Free energy of the spin-½ Ising ferromagnet in a tilted field on the stacked square–octagon lattice with two types of bond at T = 2

The infinite stacked square–octagon lattice has sites A, B, C and D in each cell (x,y,z). With a bare letter meaning cell 0, the bonds of type 1 are the translates of A–A(0,0,1), A–B, A–C, B–B(0,0,1), B–D, C–C(0,0,1), C–D and D–D(0,0,1); those of type 2 are the translates of A–D(0,−1,0) and B–C(−1,0,0). Each site has Pauli matrices X, Y, Z, and H is the sum of −ZᵢZⱼ over bonds of type 1, −(1/4) ZᵢZⱼ over bonds of type 2 and −2 Xᵢ − 2 Zᵢ over sites. Bound f = −T ln tr e^(−H/T) per site.

Bounds are rounded outwards (lower ones down, upper ones up). Gaps and their scale Δ come from the printed numbers, and Δ is rounded up.

Cover the lattice with copies of a tile of N sites. The product of their Gibbs states gives Nf ≤ −T ln tr e^(−H_tile/T) + ⟨cut bonds⟩ (Gibbs–Bogoliubov).

The tile 1 = A, 2 = B, 3 = C, 4 = D has these levels.
−13.952, −6.375, −4√2 (×2), −4.988, −0.861, 0 (×3), 1.780, 2.182, 4.802, 4√2 (×2), 7.208, 10.204
With them unrounded, the trace is e^(6.976) + e^(3.19) + 2e^(2.83) + e^(2.49) + e^(0.43) + … ≈ 1146.44, and the cut bonds add −3.18002, so f ≤ −4.3172.

These are the bounds from the tiles found to keep the most squared coupling, with times that leave out that search.
N | bonds kept | f ≤ | time
4 | 4 of 10 | −4.3172 | 0.02 s
8 | 12 of 20 | −4.4206 | 0.08 s

Now order the sites by z, then y, then x, then letter. Give each a shield, a few earlier sites, and let h be its bonds to earlier sites plus its field. By strong subadditivity, f is at least the mean over sites of ⟨h⟩ − T[S(site and shield) − S(shield)]. Each term alone is at least −T ln λmax(R), where R is e^(−h/T) traced over the site.
A has the earlier neighbours D(0,−1,0), A(0,0,−1), and R has eigenvalues 3.253, 3.559, 5.658, 6.888. Its shield then grows by C(0,0,−1), B(0,0,−1).
B has the earlier neighbours A, C(−1,0,0), B(0,0,−1), and R has eigenvalues 3.105 (×2), 4.041 (×2), 4.727 (×2), 8.492, 10.57. Its shield then grows by D(0,0,−1).
C has the earlier neighbours A, C(0,0,−1), and R has eigenvalues 3.086, 4.356 (×2), 9.463. Its shield then grows by B, D(0,0,−1).
D has the earlier neighbours C, B, D(0,0,−1), and R has eigenvalues 3.386 (×4), 6.231 (×3), 14.84. Its shield then grows by A(0,1,−1).
So −(1/2) ln(6.888 × 10.57 × 9.463 × 14.84) gives f ≥ −4.62. The Markov entropy decomposition instead minimizes that mean over density matrices that agree wherever their images under H's symmetries overlap, with shields grown to k sites. Its gap to the best tiling's f ≤ −4.4206 is given relative to Δ = 3.07, the most that the best lower bound lets f lie below −T ln 2.
k | unknown averages | f ≥ | gap/Δ | time
2 | 176 | −4.4477 | 0.88% | 0.5 s
3 | 323 | −4.4472 | 0.87% | 0.8 s
4 | 922 | −4.4472 | 0.87% | 8 s

These are some uncertified averages in the density matrices that attain those bounds, with a dash where none of them holds the sites.
average | k = 2 | k = 3 | k = 4
⟨ZZ⟩ on A, A(0,0,1) | 0.892 | 0.893 | 0.893
⟨ZZ⟩ on A, B | 0.892 | 0.893 | 0.893
⟨ZZ⟩ on A, D(0,−1,0) | 0.891 | 0.892 | 0.892
⟨X⟩ on A | 0.317 | 0.316 | 0.316
⟨Z⟩ on A | 0.943 | 0.944 | 0.944
⟨ZZ⟩ on A, C(0,0,−1) | 0.899 | 0.892 | 0.892
⟨ZZ⟩ on D(0,−1,0), A(0,0,−1) | 0.897 | 0.895 | 0.892
⟨ZZ⟩ on D(0,−1,0), C(0,0,−1) | – | 0.897 | 0.893
⟨ZZ⟩ on A, C(−1,0,0) | 0.896 | 0.894 | 0.894

For comparison, the high-temperature series −T ln 2 − (321/64)T⁻¹ − (17/2)T⁻² − (43157/2048)T⁻³ is no bound. It is set beside the bounds on f here.
T | k = 2 ≥ | tiles ≤ | series
8 | −6.453 | −6.310 | −6.346
4 | −4.676 | −4.570 | −4.887
2 | −4.448 | −4.420 | −8.653
1 | −4.444 | −4.424 | −35.282
1/2 | −4.444 | −4.424 | −212.960